Lowest level of a quantum-well structure with 350 meV barriers

In this cross-section the outer rectangles reach to infinity. The inner columns are 5, 8 and 6 nm wide, and the inner rows, from the top, 4 and 5 nm high.

  1    2    3   [4]   5
  6   [7]  [8]  [9] [10]
 11  [12] [13] [14]  15
 16   17  [18]  19   20

Brackets mark the well material, with V = 0 and effective mass m = 0.067. Elsewhere V = 350 meV and m = 0.1. Bound the lowest level E of −∇·c∇ + V in the plane, where c = (38.1/m) meV·nm², and its binding energy below the continuum of the quantum wells. Where is the coarse lower bound's slack?

Bounds, including those on the binding energy, are rounded outwards (lower ones down, upper ones up). Gaps and binding energies come from the printed bounds.

In meV and nm, c = 568.7 in the well and 381.0 outside. Motion along any one column or row costs at least that line's one-dimensional lowest level ε.

line | well widths | ε ≥
column 1, 6, 11, 16 | no well | 350
column 2, 7, 12, 17 | 9 nm | 38.2
column 3, 8, 13, 18 | unbounded | 0
column 4, 9, 14, 19 | unbounded | 0
column 5, 10, 15, 20 | 4 nm | 110
row 1, 2, 3, 4, 5 | 6 nm | 67.4
row 6, 7, 8, 9, 10 | unbounded | 0
row 11, 12, 13, 14, 15 | 19 nm | 11.4
row 16, 17, 18, 19, 20 | 8 nm | 45.3

The outermost lines put the continuum's edge between 45.391 and 45.392. With ε as the potential along the other axis, and the smaller c throughout, the adiabatic bound is E ≥ 10.3 by columns and 23.1 by rows. Hard walls around a 19×9 nm rectangle give E ≤ 568.7×442π²/29241 ≤ 84.9, too high to show binding.

Hersch's method gives each shared border its own number p, and adds p∫ψ² over that border to the energy on one side and −p∫ψ² on the other, which changes nothing in total. Each rectangle then separates into intervals with these Robin coefficients at their ends (c∂ψ/∂n + pψ = 0), and E is at least the lowest rectangle's level. The table gives each interval's two coefficients and its ground state, with rounded constants and coordinates measured within the rectangle, and adds up the exact levels, each rounded down.

rectangle | x ends: ground state | y ends: ground state | level ≥
1 | (open, −280): exp(0.735x) | (−205, open): exp(−0.538y) | 350 − 205.8 − 110.4 = 33.8
2 | (280, 95): sin(0.349x + 0.44) | (−370, open): exp(−0.971y) | 350 + 46.5 − 359.4 = 37.1
3 | (−95, −160): cosh(0.424x − 0.68) | (−305, open): exp(−0.801y) | 350 − 68.4 − 244.2 = 37.4
4 | (160, 285): sin(0.298(6−x) + 0.54) | (−95, open): exp(−0.167y) | 50.6 − 15.9 = 34.7
5 | (−285, open): exp(−0.748x) | (−195, open): exp(−0.512y) | 350 − 213.2 − 99.9 = 36.9
6 | (open, −355): exp(0.932x) | (−35, 205): sin(0.196(4−y) + 0.35) | 350 − 330.8 + 14.6 = 33.8
7 | (355, −70): sin(0.112x + 0.18) | (−50, 370): sin(0.216(4−y) + 0.32) | 7.1 + 26.5 = 33.6
8 | (70, 0): cos(0.107(8−x)) | (−40, 305): sin(0.218(4−y) + 0.39) | 6.5 + 27.0 = 33.5
9 | (0, 155): cos(0.169x) | (−5, 95): cos(0.177y + 0.050) | 16.2 + 17.7 = 33.9
10 | (−155, open): exp(−0.273x) | (185, 195): cos(0.368y − 0.72) | −42.3 + 77.1 = 34.8
11 | (open, −365): exp(0.958x) | (330, 35): sin(0.305y + 0.34) | 350 − 349.7 + 35.4 = 35.7
12 | (365, −90): sinh(0.0520x + 0.081) | (180, 50): cos(0.249y − 0.90) | −1.6 + 35.2 = 33.6
13 | (90, 50): cos(0.160x − 0.78) | (65, 40): cos(0.184y − 0.56) | 14.5 + 19.2 = 33.7
14 | (−50, 290): sin(0.117(6−x) + 0.22) | (210, 5): sin(0.216y + 0.53) | 7.7 + 26.6 = 34.3
15 | (−290, open): exp(−0.761x) | (320, −185): sinh(0.483y + 0.66) | 350 − 220.8 − 89.1 = 40.1
16 | (open, −105): exp(0.276x) | (open, −330): exp(0.866y) | 350 − 29.0 − 285.9 = 35.1
17 | (105, −295): cosh(0.775x + 0.37) | (open, −180): exp(0.472y) | 350 − 228.6 − 85.1 = 36.3
18 | (295, 275): sin(0.269x + 0.48) | (open, −65): exp(0.114y) | 41.2 − 7.5 = 33.7
19 | (−275, 130): cosh(0.722(6−x) + 0.51) | (open, −210): exp(0.551y) | 350 − 198.6 − 115.8 = 35.6
20 | (−130, open): exp(−0.341x) | (open, −320): exp(0.840y) | 350 − 44.4 − 268.8 = 36.8

Hence E ≥ 33.5, set by rectangle 8. Subdividing tightens this. Each row below uses the optimal p on its grid for the lower bound, and Rayleigh–Ritz with piecewise biquadratic functions for the upper one. Those end in exponential tails.

parts per inner side | per open side | numbers p | lower | upper | gap/binding | time
1 | 1 | 31 | 33.98 | 40.63 | 71% | 8 ms
2 | 2 | 142 | 35.38 | 36.29 | 9.7% | 30 ms
4 | 4 | 604 | 35.80 | 36.03 | 2.5% | 70 ms
8 | 8 | 2488 | 35.949 | 36.008 | 0.63% | 0.4 s
16 | 17 | 10676 | 35.990 | 36.006 | 0.17% | 2.7 s

It binds by 9.385 to 9.402 meV (the table divides by the first), where the adiabatic bound allows 22.3 and the certificate 11.9.

With undivided rectangles, the best p makes all 20 levels equal, and their Lagrange multipliers act as probabilities. On the best trial state the 20 inequalities have a total slack of 36.006 − 33.98 ≈ 2.0. The shares, uncertified, are:

rectangle | multiplier | trial probability | slack
13 | 31.2% | 33.7% | 9.4%
18 | 21.3% | 20.2% | 8.1%
8 | 13.9% | 15.1% | 3.8%
14 | 10.0% | 9.5% | 8.0%
9 | 9.0% | 8.2% | 6.2%
12 | 4.9% | 5.0% | 3.7%
4 | 4.1% | 2.6% | 5.2%
7 | 2.3% | 2.6% | 0.3%
19 | 0.6% | 0.8% | 21.8%
3 | 0.6% | 0.6% | 12.9%
10 | 1.0% | 0.6% | 1.4%
17 | 0.5% | 0.6% | 13.1%
15 | 0.2% | 0.2% | 3.0%
5 | 0.2% | 0.1% | 1.9%
2 | 0.1% | 0.1% | 0.9%
the other five together | 0.1% | 0.1% | 0.3%